Testing the harmonic approximation for a sextic potential on the line

(a) A particle on the line has H = −d²/dx² + V with V = x⁶/2 + x⁴/4 − 2x² (ħ²/2m = 1). E₀ is its lowest energy. Let C be the estimate of E₀ from the harmonic approximation at the minimum of V. Prove or refute the claim E₀ ≥ C.
(b) As in (a), with V = x⁶/2 + x⁴ − 2x².

Bounds are rounded outwards (lower ones down, upper ones up), and in the proof C is rounded towards E₀. Gaps and percentages come from the rounded numbers as printed.

(a) The ground state has no node, so work among even states. By symmetry all formulas are written for x > 0.

V has its least value −5/4 at x = 1, where its second derivative in x is 14. So C = −5/4 + √7 > 1.39.

The state ψ = e^(−ax²/2) has ⟨xⁿ⁺²⟩/⟨xⁿ⟩ = (n + 1)/(2a), and kinetic energy a/2. So ⟨H⟩ = a/2 + 15/(16a³) + 3/(16a²) − 1/a, which has a minimum near a = 1.33, and a = 3/2 gives E₀ ≤ 3/4 + 5/18 + 1/12 − 2/3 = 4/9 < 0.45. That is less than C, so the claim is false.

A valid lower bound. For real W(x), integrating ‖ψ′ + Wψ‖² by parts gives H = A†A + U, with A = d/dx + W and U = V + W′ − W² (W(0) = 0 leaves no boundary term). As A†A ≥ 0, E₀ ≥ inf U, and a number lies under U if the difference can be written with no negative term. With W = ax³, U = (1/2 − a²)x⁶ + x⁴/4 + (3a − 2)x², and inf U is largest near a = 0.667. For W = 2x³/3,
  W′ = 2x² and W² = 4x⁶/9
  U = x⁶/18 + x⁴/4
  U = x⁶/18 + x⁴/4 ≥ 0
so E₀ ≥ 0.

So 0.00 ≤ E₀ ≤ 0.45, a gap of 31% of the zero-point energy (1.47). Numerically (uncertified) E₀ ≈ 0.222. On the same scale the lower bound misses it by 15%, and the upper by 16%. C ≈ 1.396 lies above the numerical E₀ by 80% of that scale.

(b) V has its least value −20/27 at x = √6/3, where its second derivative in x is 32/3. So C = −20/27 + √(16/3) = 4√3/3 − 20/27 > 1.568.

The state ψ = e^(−ax²/2) has ⟨xⁿ⁺²⟩/⟨xⁿ⟩ = (n + 1)/(2a), and kinetic energy a/2. So ⟨H⟩ = a/2 + 15/(16a³) + 3/(4a²) − 1/a, which has a minimum near a = 1.53, and a = 2 gives E₀ ≤ 1 + 15/128 + 3/16 − 1/2 = 103/128 < 0.805. That is less than C, so the claim is false.

A valid lower bound. With W = bx³ + ax, U = (1/2 − b²)x⁶ + (1 − 2ab)x⁴ + (−a² + 3b − 2)x² + a, and inf U is largest near a = 0.571 and b = 0.707. For W = 7x³/10 + 23x/40,
  W′ = 21x²/10 + 23/40 and W² = 49x⁶/100 + 161x⁴/200 + 529x²/1600
  U = x⁶/100 + 39x⁴/200 − 369x²/1600 + 23/40
  U − 127/250 = x⁶/100 + 39x⁴/200 − 369x²/1600 + 67/1000 = (x² − 1/2)²(x²/100 + 281/3200) + (15/128)(x² − 31/50)² ≥ 0
so E₀ ≥ 127/250 = 0.508.

So 0.508 ≤ E₀ ≤ 0.805, a gap of 23% of the zero-point energy (1.30). Numerically (uncertified) E₀ ≈ 0.5629. On the same scale the lower bound misses it by 4.2%, and the upper by 19%. C ≈ 1.5687 lies above the numerical E₀ by 77% of that scale.